Free energy of the lattice gas on the square lattice with second neighbours

The infinite square lattice with second neighbours has a site at each integer (x,y). Sites that differ by (1,0) or (0,1) share a bond of type 1, and those that differ by (1,−1) or (1,1) share a bond of type 2. Each site holds n = 0 or 1 particles. The Boltzmann weight has a factor (1/2)^(nᵢnⱼ) for each bond of type 1, 2^(nᵢnⱼ) for each bond of type 2 and (1/6)^nᵢ for each site. Bound κ = lim Z^(1/N), where Z sums these weights on a rectangle of N sites with free boundaries. The free energy per site is −kT ln κ.

Bounds are rounded outwards (lower ones down, upper ones up). Gaps and percentages come from the printed numbers.

Let λₙ and μₙ be the growth factors of Z per row on an open strip and on a cylinder, with rows of n sites. Building Z column by column instead uses a matrix S that is symmetric, because the weights are mirror symmetric. Rayleigh's principle for S, with half of a strip as trial vector, gives κ^(n−m) ≥ λₙ/λₘ for odd m < n, and tr Sⁿ gives κⁿ ≤ μₙ for even n (Calkin–Wilf).

Each growth factor is the top eigenvalue of a transfer matrix T. Rows equivalent under spatial symmetry form one class. Entry (i, j) sums the weights of all rows of class j that can follow one of class i.

Strip of 1, on 0, 1: 12T = [12 2; 12 1], so λ₁ = (13 + √217)/24 ≈ 1.1555.
Strip of 2, on 00, 01, 11: 72T = [72 24 1; 72 30 1; 72 24 1] has the characteristic factor x² − 103x + 438, so λ₂ = (103 + √8857)/144 ≈ 1.3688.
Cylinder of 2, joined both ways round, on 00, 01, 11: 144T = [144 48 1; 144 108 2; 144 96 4] maps (15, 21, 20) to (3188, 4468, 4256), so 3188/15 ≤ 144μ₂ ≤ 4256/20. Numerically, μ₂ ≈ 1.4766.
Strip of 3, on 000, 001, 010, 011, 101, 111: 864T = [864 288 144 24 24 1; 864 216 288 36 12 1; 864 576 72 24 96 2; 864 432 144 36 48 2; 864 144 576 48 6 1; 864 288 288 48 24 2] maps (40, 43, 49, 46, 51, 46) to (56374, 60274, 68948, 64388, 71536, 64580), so 64388/46 ≤ 864λ₃ ≤ 56374/40. Numerically, λ₃ ≈ 1.6284.
Cylinder of 3, on 000, 001, 011, 111: 1728T = [1728 864 72 1; 1728 1296 144 2; 1728 1728 216 4; 1728 1728 288 8] maps (23, 28, 33, 34) to (66346, 80852, 95392, 97904), so 97904/34 ≤ 1728μ₃ ≤ 95392/33. Numerically, μ₃ ≈ 1.6702.
Strip of 4, on 0000, 0001, 0010, 0011, 0101, 0110, 0111, 1001, 1011, 1111: 10368T = [10368 3456 3456 288 576 144 24 288 48 1; 10368 2592 5184 288 720 288 36 144 36 1; 10368 5184 4320 432 1296 144 36 576 120 2; 10368 3456 5184 432 864 288 48 288 72 2; 10368 4320 7776 432 2376 288 60 288 108 2; 10368 6912 3456 576 1152 144 48 1152 192 4; 10368 5184 5184 576 1440 288 72 576 144 4; 10368 1728 6912 288 576 576 48 72 24 1; 10368 2592 8640 432 1296 576 72 144 60 2; 10368 3456 6912 576 1152 576 96 288 96 4] maps (13, 14, 16, 15, 19, 17, 17, 15, 18, 17) to (261785, 280349, 321478, 300370, 383518, 341444, 343724, 296969, 354706, 341828), so 354706/18 ≤ 10368λ₄ ≤ 343724/17. Numerically, λ₄ ≈ 1.9386.
Cylinder of 4, on 0000, 0001, 0011, 0101, 0111, 1111: 20736T = [20736 13824 1152 1152 96 1; 20736 19008 1728 2592 192 2; 20736 20736 2592 2304 288 4; 20736 31104 2304 9360 432 4; 20736 27648 3456 5184 528 8; 20736 27648 4608 4608 768 16] maps (13, 16, 17, 25, 22, 22) to (541270, 672140, 709432, 1049992, 912080, 922720), so 912080/22 ≤ 20736μ₄ ≤ 672140/16. Numerically, μ₄ ≈ 2.0175.

Each eigenvalue lies between a Rayleigh quotient and the largest ratio (Tv)ᵢ/vᵢ of a positive vector (Collatz–Wielandt), and what follows uses those enclosures unrounded, or the exact values. The table skips some odd n, takes the best m, and gives the least gap so far in ln κ over the estimated entropy, Δ ≈ 0.436 per site.
n | m | κ ≥ | κ ≤ | gap/Δ | time
2 | 1 | 1.1846 | 1.2152 | 5.8% | <0.01 s
3 | 1 | 1.1871 | – | 5.4% | <0.01 s
4 | 3 | 1.1904 | 1.1918 | 0.27% | <0.01 s
5 | 3 | 1.1905 | – | 0.25% | <0.01 s
6 | 5 | 1.190635 | 1.190728 | 0.018% | <0.01 s
8 | 7 | 1.1906404 | 1.1906487 | 0.0016% | <0.01 s
10 | 9 | 1.19064059 | 1.19064143 | 0.00016% | <0.01 s
12 | 11 | 1.190640602 | 1.190640692 | 1.7×10⁻⁵% | 0.03 s
14 | 13 | 1.190640602 | 1.190640613 | 2.1×10⁻⁶% | 0.2 s

Parity matters here: μ₃^(1/3) = 1.1865 is below κ. In ln κ, the row n = 4 lies 0.046% of Δ below the best lower bound and 0.22% above the best upper one, whereas the naive λ₄^(1/4) = 1.180 lies 2.1% below the lower.

Altogether 0.1744914832 ≤ ln κ ≤ 0.1744914926. Averaging each interaction independently, like Pauling, gives κ ≈ 7/6 × (97/98)² × 2500/2401 = 1.1901, whose logarithm lies 0.10% of Δ below the lower bound.